Contact forces on a line: energy bounds for ABCD with masses 2 : 1 : 3 : 1

Particles on a continuous line, at zero total momentum, have H = Σpᵢ²/2mᵢ − Σgᵢⱼ δ(xᵢ − xⱼ), with ħ = 1, masses m_A = 2, m_B = 1, m_C = 3 and m_D = 1, and couplings g_AB = 2, g_AC = 0, g_AD = 1, g_BC = 1, g_BD = 2 and g_CD = 2. Bound the bottom E of the spectrum of ABCD, and test its stability.

Bounds given as decimals are rounded outwards (lower ones down, upper ones up), and decimal values of ε down. Percentages come from the printed numbers.

Pairs. If the kinetic energy is shared out as Σaᵢⱼpᵢⱼ², with pᵢⱼ conjugate to xᵢ − xⱼ, each attractive pair contributes at least −g²/4a. With μ the reduced mass, the naive a = 1/(6μ) drops the pairs' overall motion, and Hall and Post's a = (mᵢ + mⱼ)/(2μΣm) does not. Their optimized version also mixes spectators' momenta into each pᵢⱼ (particles are numbered alphabetically). Percentages are gaps to the best upper bound, relative to its size.
The attractive pairs AB, AD, BC, BD and CD get a = (1/4, 1/4, 2/9, 1/3, 2/9) and E ≥ −4 − 1 − 9/8 − 3 − 9/2 = −109/8 (107%), or a = (9/28, 9/28, 8/21, 2/7, 8/21) and E ≥ −28/9 − 7/9 − 21/32 − 7/2 − 21/8 ≥ −10.671 (62%). With p₁₂ = (p₁ − p₂)/2 − (1/66)(p₃ + p₄), p₁₄ = (p₁ − p₄)/2 + (7/150)p₂ − (13/150)p₃, p₂₃ = (p₂ − p₃)/2 + (3/134)p₁ − (17/134)p₄, p₂₄ = (p₂ − p₄)/2 + (9/146)p₁ − (11/146)p₃ and p₃₄ = (p₃ − p₄)/2 + (3/56)(p₁ + p₂), the shares can be a = (0.52780, 0.28570, 0.26261, 0.53900, 0.48409), rounded down, and E ≥ −7.643 (16%).

Orderings. Cut space into the orderings of the particles, and split each contact's g into shares y and y′ for the two orderings that meet there. In one ordering, give the particles numbers u that step up by y from left to right. Completing the squares |∂ᵢΨ + 2mᵢuᵢΨ|², with Σmu shifted to 0, absorbs those shares and leaves the energy ε = −2[Σmu² − (Σmu)²/Σm], so E ≥ min ε. One choice is y = g/2. Another is Barta's, 2mᵢuᵢ = −∂ᵢ ln ψ for ψ = exp(−Σκᵢⱼ|xᵢ − xⱼ|) with κ = μg, and then ε is ψ's local energy. Mirror images are counted together.
Here κ = 4/3 (AB), 0 (AC), 2/3 (AD), 3/4 (BC), 1 (BD) and 3/2 (CD).
ordering | ε for y = g/2 | 2mu from ψ | its ε
ABCD | −68/7 | −2, −5/12, −3/4, 19/6 | −223/36
ABDC | −160/7 | −2, −5/12, 1/6, 9/4 | −35/18
ACBD | −27/7 | −2, −9/4, 13/12, 19/6 | −67/9
ACDB | −52/7 | −2, −9/4, 7/6, 37/12 | −131/18
ADBC | −75/7 | −2, −11/6, 19/12, 9/4 | −43/9
ADCB | −8 | −2, −11/6, 3/4, 37/12 | −271/36
BACD | −4 | −37/12, 2/3, −3/4, 19/6 | −359/36
BADC | −80/7 | −37/12, 2/3, 1/6, 9/4 | −103/18
BCAD | −1 | −37/12, −3/4, 2/3, 19/6 | −359/36
BDAC | −27/7 | −37/12, −7/6, 2, 9/4 | −131/18
CABD | −52/7 | −9/4, −2, 13/12, 19/6 | −67/9
CBAD | −62/7 | −9/4, −19/12, 2/3, 19/6 | −65/9
Halving is limited by ABDC, where u = (0, 1, 2, 3) and E ≥ −2[32 − 12²/7] = −160/7 (248%). Barta's choice is limited by BACD, and gives E ≥ −359/36 (52%).

Best shares. Maximizing min ε, with y + y′ ≥ g at each contact, is a convex problem, whose solution is rounded here. The last column compares its multipliers with the orderings' probabilities in the best one-term trial state, each rounded so that they add up to 1.
ordering | y | ε | probability
ABCD | 0.6, 0.21, 1.43 | −6.757 | 0.100 / 0.106
ABDC | 0.57, 0.49, 0.57 | −6.693 | 0.071 / 0.110
ACBD | 0.13, 0.79, 1.09 | −6.726 | 0.084 / 0.076
ACDB | 0.09, 0.94, 0.91 | −6.699 | 0.087 / 0.078
ADBC | −0.08, 1.51, −0.08 | −6.707 | 0.066 / 0.080
ADCB | −0.2, 1.06, 1.08 | −6.713 | 0.086 / 0.080
BACD | 1.4, −0.19, 1.37 | −6.744 | 0.118 / 0.095
BADC | 1.43, 0.05, 0.63 | −6.745 | 0.087 / 0.098
BCAD | 1.18, 0.19, 1.2 | −6.694 | 0.081 / 0.070
BDAC | 1.02, 0.95, −0.09 | −6.708 | 0.074 / 0.070
CABD | −0.13, 1, 0.98 | −6.698 | 0.074 / 0.068
CBAD | −0.18, 1, 1.08 | −6.749 | 0.072 / 0.069
So E ≥ −6.757, and with six decimals in y, E ≥ −6.721 (2.2%, 0.08 s).

Upper bounds. The state exp(−Σ c × gap between neighbours) is continuous if each rate c depends only on the two groups that the gap separates, and an ordering then has weight Π1/c, as does its mirror image.
Barta's ψ has c = 2 (A|BCD), 37/12 (B|ACD), 9/4 (C|ABD), 19/6 (D|ABC), 29/12 (AB|CD), 17/4 (AC|BD) and 23/6 (AD|BC), and the weighted mean of its ε gives E ≤ −6.229. Rates (2.6, 2.9, 2.9, 3, 3, 4.2, 4.1) give −6.501, and a sum of six such terms gives −6.577 (4.5 s).

Result. The same method bounds the fragments, whose energies are the break-up thresholds. For the whole cluster, −6.721 ≤ E ≤ −6.577. The thresholds obey E(BCD) ≥ −3.756, E(ABD) ≥ −3.458, E(CD) + E(AB) ≥ −2.834 and E(ACD) ≥ −2.042, and the rest are no lower than the last, so ABCD is stable by at least 2.8.